Ground-state bootstrap of a soft mode with two components

On the whole of ℝ², with ħ = 1, H = ½(p_x² + p_y²) + V and
  V = −0.5(x² + y²) + 0.5(x² + y²)² + 0.25x²y² − (x³ − 3xy²).
Bound the ground energy E₀ on both sides.

Bounds, including derived ones, are rounded outwards (lower ones down, upper ones up). Widths, growth factors and percentages come from the printed numbers, and keep two significant digits.

Expanded, V = 0.5x⁴ + 1.25x²y² + 0.5y⁴ − x³ + 3xy² − 0.5x² − 0.5y². The ground state is invariant under y → −y. The partial derivatives of V are
  V_x = 2x³ + 2.5xy² − 3x² + 3y² − x
  V_y = 2.5x²y + 2y³ + 6xy − y
Stationarity, ⟨[H, O]⟩ = 0, gives
  O = xp_x: ⟨p_x²⟩ = 2⟨x⁴⟩ + 2.5⟨x²y²⟩ − 3⟨x³⟩ + 3⟨xy²⟩ − ⟨x²⟩
  O = yp_y: ⟨p_y²⟩ = 2.5⟨x²y²⟩ + 2⟨y⁴⟩ + 6⟨xy²⟩ − ⟨y²⟩
  O = p_x: 2⟨x³⟩ + 2.5⟨xy²⟩ − 3⟨x²⟩ + 3⟨y²⟩ − ⟨x⟩ = 0
So E₀ = ⟨ε⟩, with ε = 1.5x⁴ + 3.75x²y² + 1.5y⁴ − 2.5x³ + 7.5xy² − x² − y².

Every state has ⟨O†O⟩ ≥ 0, and the ground state also has ⟨O†[H, O]⟩ ≥ 0, as O cannot lower its energy. For O = ∂_x + W, with a polynomial W, these are ⟨P⟩ ≥ 0 and ⟨N⟩ ≥ 0, where
  P = xV_x + W² − W_x, N = ½V_xx − 2WV_x + 0.5|∇W|², and likewise in the other variables.

From below:
  O = ∂_x − 0.2 + 1.4x − 0.6x² + 0.7y²: P₁ = 2.36x⁴ + 1.66x²y² + 0.49y⁴ − 4.68x³ + 4.96xy² + 1.2x² − 0.28y² + 0.64x − 1.36
  O = ∂_y + 1.4y + 1.5xy: P₂ = 4.75x²y² + 2y⁴ + 10.2xy² + 0.96y² − 1.5x − 1.4
  ε − 0.5P₁ − 0.5P₂ = 0.32x⁴ + 0.545x²y² + 0.255y⁴ − 0.16x³ − 0.08xy² − 1.6x² − 1.34y² + 0.43x + 1.38
This equals −0.77 + 0.017x²y² + vᵀGv, where the positive pivots of G's Gaussian elimination show that it is a sum of squares:
  v = (y², x², x, 1), G = [0.255, 0.264, −0.04, −0.67; 0.264, 0.32, −0.08, −0.82; −0.04, −0.08, 0.04, 0.215; −0.67, −0.82, 0.215, 2.15], pivots ≈ 0.26, 0.047, 0.0018, 0.031
Hence E₀ ≥ −0.77.

From above:
  O = ∂_x + 2.4x: N₃ = −9.6x⁴ − 12x²y² + 14.4x³ − 14.4xy² + 7.8x² + 1.25y² − 3x + 2.38
  O = ∂_y + 2.5y: N₄ = −12.5x²y² − 10y⁴ − 30xy² + 1.25x² + 8y² + 3x + 2.625
  −ε − 0.175N₃ − 0.167N₄ − 0.001V_x = 0.18x⁴ + 0.4375x²y² + 0.17y⁴ − 0.022x³ + 0.0275xy² − 0.57075x² − 0.55775y² + 0.025x − 0.854875
This equals −1.36 + Σ vᵀGv:
  v = (y², x², x, 1), G = [0.17, 0.17075, −0.00625, −0.282775; 0.17075, 0.18, −0.011, −0.29; −0.00625, −0.011, 0.00925, 0.0125; −0.282775, −0.29, 0.0125, 0.505125], pivots ≈ 0.17, 0.0085, 0.0064, 0.030
  v = (xy, y), G = [0.096, 0.02; 0.02, 0.0078], pivots ≈ 0.096, 0.0036
Hence E₀ ≤ 1.36.

Give weight 1 to x and y and weight 2 to each momentum. Both conditions, for all O up to a total weight, and stationarity, for products of two such O, form a semidefinite program in the moments. Its least and greatest ⟨H⟩ bound E₀, and its duals are checked exactly. The width between the bounds is relative to the zero-point energy, E₀ − min V ≈ 2.72.

constraints | free moments | lower | upper | width | seconds
⟨V⟩ with position moments only | 8 | −2.2046 | none | — | 0.02
weight 2, without ⟨O†[H, O]⟩ ≥ 0 | 7 | −0.61 | none | — | 0.03
weight 2 (8 operators) | 10 | −0.61 | 1.32 | 0.71 | 0.05
weight 3 (16 operators) | 20 | 0.40 | 0.90 | 0.18 | 0.08
weight 4 (30 operators) | 30 | 0.5168 | 0.73 | 0.078 | 0.2
weight 5 (50 operators) | 48 | 0.519312 | 0.5283 | 0.0033 | 0.7
weight 6 (80 operators) | 65 | 0.51935194 | 0.519450 | 3.6×10⁻⁵ | 3
weight 7 (120 operators) | 93 | 0.51935244 | 0.51935280 | 1.3×10⁻⁷ | 12

Trial states give E₀ ≤ 0.77 (Hartree product) and E₀ ≤ 0.51935245 (44 oscillator states a variable). The bootstrap's upper bound passes the first at weight 4.

With constraints left out at weight 5, each bound's distance from the opposite end of the best interval, [0.51935244, 0.51935245], grows by the factor in brackets:

restriction | lower | upper
momenta appear in no product | 0.40 (×3000) | 0.99 (×53)
⟨O†O⟩ only without momenta | 0.5154 (×98) | 0.602 (×9.2)
⟨O†O⟩ only to weight 4 | 0.51892 (×11) | 0.590 (×7.9)
no O of weight 5 acts on x | 0.5175 (×46) | 0.68 (×18)
no O of weight 5 acts on y | 0.5172 (×53) | 0.69 (×19)

The same constraints bound other means. The further columns are uncertified.

mean of | certified at weight 5 | a loose optimum at weight 2, without ⟨O†[H, O]⟩ ≥ 0 | Hartree product state
x | [0.191, 0.212] | 0.14 | 0.92
x² | [0.789, 0.807] | 1.48 | 1.38
y² | [0.536, 0.547] | 1.24 | 0.17
x²y² | [0.3048, 0.3095] | 0.79 | 0.23
x⁴ | [1.661, 1.720] | 3.43 | 3.60
p_x² | [0.673, 0.688] | 0.59 | 0.59

The covariance of x² and y² is in [−0.137, −0.113], so they are anticorrelated. A Gaussian with variances 0.48 and 0.19, centred at (0.69, 0), gives E₀ ≤ 0.843, above the best upper bound by 12% of the zero-point energy. The harmonic approximation min V + ½Σω, with min V ≈ −2.205 and ω ≈ 2.71, 4.20, gives 1.25, which is provably too high.